A two-dimensional donor near a hard wall

Let r₁ and r₂ be the distances from z = −1 and z = 1 on the axis. An electron is kept to z > 0, with ψ = 0 on the boundary and H = −½∇² − 1/r₂, in effective atomic units. Enclose E, the lowest level that is odd in y, in the continuum (y, z) plane.

Bounds are rounded outwards (lower ones down, upper ones up), as are the least and greatest ratios before they are added. Gaps come from the printed numbers.

Removing the wall gives E ≥ −2/9. Moving it up to the nucleus instead gives E ≤ −2/25.

With ξ, η = (r₁ ± r₂)/2 and ψ = y f(ξ)g(η), 2r₁r₂(H − ε)ψ/ψ = α(ξ) + β(η), where
  αf = (1 − ξ²)f″ − 3ξf′ − (2εξ² + 2ξ)f,
  βg = (η² − 1)g″ + 3ηg′ + (2εη² − 2η)g.
For positive f and g that vanish at the wall, min α + min β ≥ 0 proves E ≥ ε, and max α + max β ≤ 0 proves E ≤ ε, since (H − ε)ψ/ψ then has one sign (Barta). Write ε = −p²/2. Put t = (ξ − 1)/(ξ + 1) in f and η = 1 − t in g, with derivatives in t from now on. The form f = e^(−pξ)(ξ + 1)^σ u(t), with σ = 1/p − 1.5, keeps α bounded. When a quotient's numerator and denominator are expanded in t^j(1 − t)^(n − j), it is a weighted mean of the ratios of their coefficients.

At p = 0.483:
  466578αu = −(466578t − 933156t² + 466578t³)u″ − (699867 − 1302318.696t − 298977t²)u′ − (547436.462958 + 284867t)u,
  u = 5 + t,
  α = (−3437049.31479 − 669452.766958t + 14110t²)/[466578(5 + t)],
  with ratios −3437049.31479/2332890 ≈ −1.4733, −7543551.396538/5132358 ≈ −1.4698, −4092392.081748/2799468 ≈ −1.4618.
  βg = −(2t − t²)g″ − (3 − 3t)g′ − (2.233289 − 2.466578t + 0.233289t²)g, and a finite β needs g″(1) = 0,
  g = (1 − t)(29 − 7t + 2t² + 2t³ − 2t⁴ + t⁵) = 29 − 36t + 9t² − 4t⁴ + 3t⁵ − t⁶,
  β = (43.234619 − 2.836215t − 46.498005t² + 128.099601t³ − 126.066844t⁴ + 40.366977t⁵ + 2.933156t⁶ − 0.233289t⁷)/(29 − 7t + 2t² + 2t³ − 2t⁴ + t⁵),
  with ratios 43.234619/29 ≈ 1.4908, 299.806118/196 ≈ 1.5296, 844.411704/569 ≈ 1.4840, 1366.278016/922 ≈ 1.4819, 1377.838875/901 ≈ 1.5292, 831.167775/531 ≈ 1.5653, 271/175 ≈ 1.5486, 39/25 ≈ 1.5600.
Since −1.474 + 1.481 > 0, E ≥ −0.11665.

At p = 0.477:
  455058αu = −(455058t − 910116t² + 455058t³)u″ − (682587 − 1235540.664t − 315297t²)u′ − (562508.610318 + 297587t)u,
  u = 14 + 3t,
  α = (−9922881.544452 − 2147121.838954t + 53130t²)/[455058(14 + 3t)],
  with ratios −9922881.544452/6370812 ≈ −1.5576, −21992884.927858/14106798 ≈ −1.5590, −12016873.383406/7735986 ≈ −1.5534.
  βg = −(2t − t²)g″ − (3 − 3t)g′ − (2.227529 − 2.455058t + 0.227529t²)g,
  g = (1 − t)(28 − 7t + 3t² − t³ + t⁴) = 28 − 35t + 10t² − 4t³ + 2t⁴ − t⁵,
  β = (42.629188 − 15.665673t + 33.761195t² − 56.814594t³ + 29.634826t⁴ + 2.682587t⁵ − 0.227529t⁶)/(28 − 7t + 3t² − t³ + t⁴),
  with ratios 42.629188/28 ≈ 1.5225, 240.109455/161 ≈ 1.4914, 594.87065/388 ≈ 1.5332, 774.157216/501 ≈ 1.5452, 544.539304/366 ≈ 1.4878, 204/144 ≈ 1.4167, 36/24 ≈ 1.5000.
Since −1.553 + 1.546 < 0, E ≤ −0.11376.

Polynomials fitted to flatten α and β do better, and are checked exactly. Numerical solutions guide the fits and each ε. The ranges are taken at ε ≈ E, and gaps are relative to the free level's binding 2/9.
degree | range of α | range of β | lower | upper | relative gap | seconds
2 | 6.9e-5 | 2.2 | −0.159 | −0.069 | 0.41 | 0.2
3 | 6.9e-6 | 0.43 | −0.122 | −0.105 | 0.077 | 0.1
4 | 8.1e-7 | 0.14 | −0.1177 | −0.1127 | 0.023 | 0.1
6 | 2.4e-8 | 0.0060 | −0.11538 | −0.11516 | 9.9e-4 | 0.1
8 | 1.2e-9 | 2.5e-4 | −0.1152777 | −0.1152689 | 4.0e-5 | 0.1
11 | 2.2e-11 | 1.9e-6 | −0.115273378 | −0.115273312 | 3.0e-7 | 0.2
α and β approach the separation constants −1.510 and 1.510 (uncertified).

Varying the nucleus's z:
nucleus's z | lower | upper
0.7 | −0.10117 | −0.10116
0.9 | −0.11021 | −0.11020
1 | −0.11528 | −0.11527
1.4 | −0.13786 | −0.13785